Casimir bounds for Mn₄Ni₄ as a triple cubane

Sites 1, 2, 7, 8 are Mn²⁺ (s = 5/2); sites 3, 4, 5, 6 are Ni²⁺ (s = 1). H = Σ J Sᵢ·Sⱼ over 16 bonds (model values, cm⁻¹):
J = −8 on 3–5, 3–6, 4–5, 4–6
J = −4 on 3–4, 5–6
J = 2 on 1–3, 1–4, 2–3, 2–4, 5–7, 5–8, 6–7, 6–8
J = 1 on 1–2, 7–8
Bound E₀, the lowest of its 104,976 energies, by splitting H into solvable pieces.

Bounds are rounded outwards (lower ones down, upper ones up). Gaps, the slack and its shares come from the printed numbers.

If H is a sum of pieces, E₀ is at least the sum of their lowest eigenvalues. S(A) sums the spins on the sites A, so S(A)² = Σ s(s+1) + 2Σ Sᵢ·Sⱼ. Two such spins of sizes a and b, coupled to c (written a ⊗ b → c), have S(A)·S(B) = [c(c+1) − a(a+1) − b(b+1)]/2. Images are under the 32 symmetries generated by (7 8), (5 6), (3 4), (1 2) and (1 7)(2 8)(3 5)(4 6).

Minimizing each bond, E₀ ≥ −2×(5/2)×(5/2 + 1) − 8×2×1×(5/2 + 1) − 2×4×1×1 − 4×8×1×1 = −113.5. That would need S₁·S(2,3,4) = −8.75 − 2×3.5 = −15.75, below its minimum −13.75.

A star is a site with some of its neighbours. A linear program shares the couplings among stars:
  0.5 S₁·S(2,3,4) ≥ −0.5×(5/2)×(9/2 + 1) = −6.875; likewise S₂·S(1,3,4), S₇·S(5,6,8) and S₈·S(5,6,7)
  1.5 S₃·S(1,2) ≥ −1.5×1×(5 + 1) = −9; likewise S₄·S(1,2), S₅·S(7,8) and S₆·S(7,8)
  −4 S₃·S₄ ≥ −4×1×1 = −4; likewise S₅·S₆
  −8 S₃·S₅ ≥ −8×1×1 = −8; likewise S₃·S₆, S₄·S₅ and S₄·S₆
Pairs in several pieces get their full J: 2×0.5 = 1 on 1–2; 1.5 + 0.5 = 2 on 1–3 (and pairs equivalent by symmetry). So E₀ ≥ −4×6.875 − 4×9 − 2×4 − 4×8 = −103.5. No weights do better: ⟨Sᵢ·Sⱼ⟩ = −7.75 on 1–2, 7–8; −3 on 1–3, 1–4, 2–3, 2–4, 5–7, 5–8, 6–7, 6–8; 1 on 3–4, 3–5, 3–6, 4–5, 4–6, 5–6 obeys all such inequalities at this energy. But it makes S(1,2,3,4)² = 21.5 + 2×(−7.75 − 4×3 + 1) = −16, below its minimum 0.

Adding triangles and tetrahedra:
  0.5 S(1,2,3,4)² ≥ 0; likewise S(5,6,7,8)²
  S₃·S(1,2) ≥ −1×(5 + 1) = −6; likewise S₄·S(1,2), S₅·S(7,8) and S₆·S(7,8)
  −5 S₃·S₄ ≥ −5×1×1 = −5; likewise S₅·S₆
  −8 S₃·S₅ ≥ −8×1×1 = −8; likewise S₃·S₆, S₄·S₅ and S₄·S₆
Pairs in several pieces get their full J: 2×1 = 2 on 1–3; 1 − 5 = −4 on 3–4 (and pairs equivalent by symmetry). Subtract the squares' s(s+1) terms, 2×8.75 + 2×2 = 21.5. So E₀ ≥ −4×6 − 2×5 − 4×8 − 21.5 = −87.5. Bicliques such as S(3,4)·S(1,2,5,6) gain nothing.

S(A)², S(B)² and S(A)·S(B) commute, so mixed pieces are solvable too, bonded or not:
  2 S₃·S(1,2) + 0.25 S(1,2)² is least at 1 ⊗ 4 → 3: 2×(−5) + 0.25×20 = −5 [4 images]
  −4 S₃·S₄ ≥ −4×1×1 = −4; likewise S₅·S₆
  −8 S₃·S₅ ≥ −8×1×1 = −8; likewise S₃·S₆, S₄·S₅ and S₄·S₆
Pairs in several pieces get their full J: 2×0.5 = 1 on 1–2 (and pairs equivalent by symmetry). Subtract the squares' s(s+1) terms, 2×8.75 = 17.5. So E₀ ≥ −4×5 − 2×4 − 4×8 − 17.5 = −77.5.

Any state's mean energy bounds E₀ from above. A collinear state with 3, 4, 5, 6 down frustrates 1–2, 7–8 and gives −4×8 − 8×5 − 2×4 + 2×6.25 = −67.5. In a coupled state Sᵢ acts as gᵢS(A) (projection theorem), with g = 1 at first. Joining A to B adds the energy K times the product S(A)·S(B), where K = Σ J gᵢgⱼ over the bonds between them:
  Align S(3,4,5,6) to 4: g = 1/4, inner bonds −2×4×1 − 4×8×1 = −40.
  S₇ with S₈, 5/2 ⊗ 5/2 → 4: product (20 − 8.75 − 8.75)/2 = 1.25, K = 1, energy 1.25; g scales by 1/2 and 1/2.
  S₁ with S₂, 5/2 ⊗ 5/2 → 4: product (20 − 8.75 − 8.75)/2 = 1.25, K = 1, energy 1.25; g scales by 1/2 and 1/2.
  S(1,2) with S(7,8), 4 ⊗ 4 → 8: product (72 − 20 − 20)/2 = 16, K = 0, energy 0; g scales by 1/2 and 1/2.
  S(1,2,7,8) with S(3,4,5,6), 8 ⊗ 4 → 4: product (20 − 72 − 20)/2 = −36, K = 8×2×(1/4)×(1/4) = 1, energy −36.
So E₀ ≤ −40 + 2×1.25 − 36 = −73.5, with S = 4.

method | certified E₀ | relative gap to −74.338
16 bonds | ≥ −113.500 | 53%
+ 120 stars | ≥ −103.500 | 39%
+ 15 triangles and tetrahedra | ≥ −87.500 | 18%
+ 27 bicliques | ≥ −87.500 | 18%
10 pieces as above | ≥ −77.500 | 4.3%
SDP, ⟨O†O⟩ ≥ 0 for O linear in the spins (6 moments, <0.1 s) | ≥ −129.501 | 74%
SDP, O quadratic (53 moments, <0.1 s) | ≥ −74.702 | 0.49%
collinear | ≤ −67.500 | 9.2%
coupled | ≤ −73.500 | 1.1%
matrix-product state (15 multiplets kept, S = 4, 2 s) | ≤ −74.338 | 0

Uncertified ⟨Sᵢ·Sⱼ⟩, averaged over images, in the matrix-product state (coupled state in brackets): 1.25 (1.25) on 1–2, −2.34 (−2.25) on 1–3, 1.00 (1.00) on 3–4, 0.98 (1.00) on 3–5. The last split's slack, −74.338 + 77.5 = 3.162, divides among its pieces by how far their means in that state (from unrounded correlations) exceed their minima:
piece | mean | minimum | share with images
2 S₃·S(1,2) + 0.25 S(1,2)² | −4.367 | −5 | 80%
−8 S₃·S₅ | −7.842 | −8 | 20%
−4 S₃·S₄ | −4 | −4 | 0%